Lattice gas on the Shastry–Sutherland lattice, with a hard core, V₄, V₅ and V₇

The infinite Shastry–Sutherland lattice has sites (1,−2), (−2,−1), (2,1), (−1,2), repeated with periods (6,0) and (0,6), with metric R² = x² + y². Each site has an occupation n = 0 or 1, and H = Σ V nᵢnⱼ, counting each pair once, with couplings labelled by symmetry class. No two particles may form a pair of class 1, 2 or 3.

class | R² | example | pairs per site
1 | 8 | (4,−1) to (2,1) | 1/2
2 | 10 | (2,1) to (−1,2) | 2
3 | 20 | (−2,−1) to (2,1) | 1
4 | 32 | (1,−2) to (5,2) | 1/2
5 | 34 | (1,−2) to (−4,1) | 2
7 | 58 | (−5,−2) to (2,1) | 2

Bound the least energy per site E₀ at each density θ from 0 to close packing, for (V₄, V₅, V₇) = (3, 2, −1), (−3, 2, 2), (6, −2, 1), (−20, 3, 8) and (3, −1, 1).

With spatial averages θ = ⟨n⟩ and P = ⟨nᵢnⱼ⟩, the energy per site is E = (1/2)V₄P₄ + 2V₅P₅ + 2V₇P₇. An inequality that holds in every state of a small cluster can be averaged over all the cluster's symmetry images. That makes it a linear constraint on these moments in any configuration, periodic or not. Below, a, b, c, … are the values on a cluster's sites, in order, and brackets give the classes of their pairs. Coexisting domains of two structures attain the chord between their points (θ, E). Kanamori's method proves a chord to be E₀ by writing E minus the chord as a sum of nonnegative terms.

For (3, 2, −1), E = (3/2)P₄ + 4P₅ − 2P₇. A search of periodic cells suggests these structures, with moments (θ, P₄, P₅, P₇):
I: the empty lattice; (0, 0, 0, 0); E = 0
II: particles only where y ≡ 1, 8 mod 15 (20-site cell); (1/5, 0, 0, 1/10); E = −1/5
III: particles only where x + y ≡ 1 mod 3 (4-site cell); (1/4, 0, 0, 0); E = 0

On the triangle a (1,−2), b (5,2), c (−2,5) [ab in class 4; ac, bc in 7], the integer N = a+b−c has ⟨N⟩ = θ and ⟨N²⟩ = 3θ + 2P₄ − 4P₇, so N(N−1) ≥ 0 gives L₁ = θ + P₄ − 2P₇ ≥ 0.
Chord I–II is exact, as E + θ = L₁ + (1/2)P₄ + 4P₅ ≥ 0.
On the 7-site cluster a (1,−2), b (−2,−1), c (4,−1), d (2,1), e (−1,2), f (5,2), g (1,4), add these lines, whose means follow the arrows:
  f − (a + c + d + e + g) → −4θ
  −af → −P₄
  ce + cg → 2P₅
  −2bf → −2P₇
  ag − ef → 0, in a further class 6, with R² = 36
Over 17 allowed states the least sum is −1, so L₂ = 1 − 4θ − P₄ + 2P₅ − 2P₇ ≥ 0.
Chord II–III is exact, as E − (4θ − 1) = L₂ + (5/2)P₄ + 2P₅ ≥ 0.
On the square a (1,−2), b (−2,−1), c (2,1), d (−1,2) [all pairs excluded], only one particle fits, so L₃ = 1 − 4θ ≥ 0.
Also 1/4 − θ = (1/4)L₃, so III is close-packed.

So at chemical potential μ the ground state has θ = 1/5 for −1 < μ < 4. A linear program at fixed θ also bounds E₀, starting from the range that the one-site moment leaves each term alone (Fréchet's inequalities). The table gives its bound at the θ of II and III as larger clusters are admitted, and the worst gap there, relative to |E| = 1/5 of II.

θ | 1/5 | 1/4 | gap
each term alone (Fréchet) | −2/5 | −1/2 | 250%
plus L on ≤ 3 sites | −1/5 | −1/4 | 125%
plus L on ≤ 4 sites | −1/5 | −1/4 | 125%
plus L on ≤ 7 sites | −1/5 | 0 | 0

For (−3, 2, 2), E = −(3/2)P₄ + 4P₅ + 4P₇. The candidates are:
I: θ = 0, E = 0
IV: particles only where x − y ≡ 1, 2 mod 9 (12-site cell); (1/6, 1/6, 0, 0); E = −1/4
III: θ = 1/4, E = 0

On (1,−2), (5,2) [in class 4], L₄ = ⟨b(1−a)⟩ = θ − P₄ ≥ 0.
Chord I–IV is exact, as E + (3/2)θ = (3/2)L₄ + 4P₅ + 4P₇ ≥ 0.
On the sites of L₂, add:
  2f − (a + b + c + d + e + g) → −4θ
  −2af → −2P₄
  bg + ce + cg → 3P₅
  −2bf → −2P₇
  ag + bc − 2ef → 0, in class 6
Over 17 allowed states the least sum is −1, so L₅ = 1 − 4θ − 2P₄ + 3P₅ − 2P₇ ≥ 0.
Chord IV–III is exact, as E − (3θ − 3/4) = (3/4)L₅ + (7/4)P₅ + (11/2)P₇ ≥ 0.
So θ = 1/6 for −3/2 < μ < 3.

For (6, −2, 1), E = 3P₄ − 4P₅ + 2P₇. The candidates are:
I: θ = 0, E = 0
V: particles only where y ≡ 0 mod 5 (20-site cell); (1/5, 0, 1/10, 0); E = −2/5
VI: particles only where y ≡ 4, 11 mod 12 (8-site cell); (1/4, 0, 1/8, 1/8); E = −1/4

On (4,−1), (−1,2), (1,4) [bc excluded; ab, ac in 5], (b+c−a)(b+c−a−1) ≥ 0 gives L₆ = θ − 2P₅ ≥ 0.
Chord I–V is exact, as E + 2θ = 2L₆ + 3P₄ + 2P₇ ≥ 0.
On a (1,−2), b (−2,−1), c (2,1), d (−1,2), e (5,2), f (1,4), g (−2,5), add:
  f − (a + c + d + e + g) → −4θ
  ae + cg → 2P₄
  −2bf → −2P₅
  ag + eg → 2P₇
  de − af → 0, in class 6
Over 19 allowed states the least sum is −1, so L₇ = 1 − 4θ + 2P₄ − 2P₅ + 2P₇ ≥ 0.
Chord V–VI is exact, as E − (3θ − 1) = L₆ + L₇ + P₄ ≥ 0.
So θ = 1/5 for −2 < μ < 3. At θ = 1/5 the linear program's bound, with Fréchet's inequalities always kept, drops from −2/5 to −3/5 without L₆. No other single L matters there.

For (−20, 3, 8), E = −10P₄ + 6P₅ + 16P₇. The candidates are:
I: θ = 0, E = 0
IV: θ = 1/6, E = −5/3
VII: particles only at (4,−7), (−1,−4), (7,−2), (2,1), (−7,2), (−2,5), (8,7), (−5,10), with periods (18,0), (0,18) (36-site cell); (2/9, 2/9, 1/9, 0); E = −14/9
VIII: particles only at (4,−13), (14,−11), (−1,−10), (−11,−8), (4,−7), (10,−7), (−7,−4), (−1,−4), (7,−2), (13,−2), (−4,1), (2,1), (−13,2), (7,4), (−8,5), (2,7), (−13,8), (11,8), (−8,11), (−2,11), (8,13), (14,13), (−11,16), (−5,16), with periods (30,0), (0,30) (100-site cell); (6/25, 4/25, 3/25, 0); E = −22/25
III: θ = 1/4, E = 0

Chord I–IV is exact, as E + 10θ = 10L₄ + 6P₅ + 16P₇ ≥ 0.
Chord IV–VII is exact, as E − (2θ − 2) = 6L₄ + 2L₅ + 20P₇ ≥ 0.
On a (1,−2), b (−2,−1), c (4,−1), d (2,1), e (−1,2), f (5,2) [ab, ac, ad, ae, bd, be, cd, cf, de, df excluded; af in 4; ce in 5; bc, ef in 6; bf in 7], L₈ = ⟨f(1−a)(1−b)(1−e) + (1−a)(1−b)(1−c)(1−d)(1−e)⟩ = 1 − 4θ − P₄ + P₅ − P₇ ≥ 0.
Chord VII–VIII is exact, as E − (38θ − 10) = 2L₆ + 10L₈ + 26P₇ ≥ 0.
On a (2,−5), b (−5,−2), c (1,−2), d (−2,−1), e (4,−1), f (−4,1), g (2,1), k (8,1), l (−1,2), m (5,2), o (1,4), p (−2,5), r (4,5), s (2,7), t (5,8), add:
  2(f + l + o + s) − (b + d + r + t) − 2g − 7(a + c + k + m) → −26θ
  6cm + ad + bl + kr + ot → 10P₄
  cf + ms − 3(do + lr) − 6(el + eo + fo + ls) → −28P₅
  6(am + ck) + ab + al + bg + gt + ko + kt → 18P₇
  ag + bc + gk + mt − 2(fg + gs) → 0, in class 6
  6ak − 6fs → 0, in a further class 9, with R² = 72
  6(af + ks) − 3(bo + lt) − 6ep → 0, in a further class 9′, with R² = 72
Over 366 allowed states the least sum is −8, so L₉ = 4 − 13θ + 5P₄ − 14P₅ + 9P₇ ≥ 0.
Chord VIII–III is not proved: E − (88θ − 67/3) = (25/3)L₃ + (110/9)L₈ + (4/9)L₉ + (218/9)P₇ ≥ 0 falls 1/3 short, at moments (1/4, 1/12, 1/12, 0) for which no structure was found.
So θ = 1/6 for −10 < μ < 2 and θ = 2/9 for 2 < μ < 38. This leaves out the structures next to an unproved chord.

For (3, −1, 1), E = (3/2)P₄ − 2P₅ + 2P₇. The candidates are:
I: θ = 0, E = 0
V: θ = 1/5, E = −1/5
III: θ = 1/4, E = 0

Chord I–V is exact, as E + θ = L₆ + (3/2)P₄ + 2P₇ ≥ 0.
Chord V–III is not proved: E − (4θ − 25/24) = (5/24)L₃ + (11/18)L₇ + (1/18)L₉ + (5/18)P₇ ≥ 0 falls 1/24 short, at moments (1/4, 1/12, 1/12, 0) for which no structure was found.

The searches whose results were kept took 0.6 s, with candidate clusters and inequalities already listed.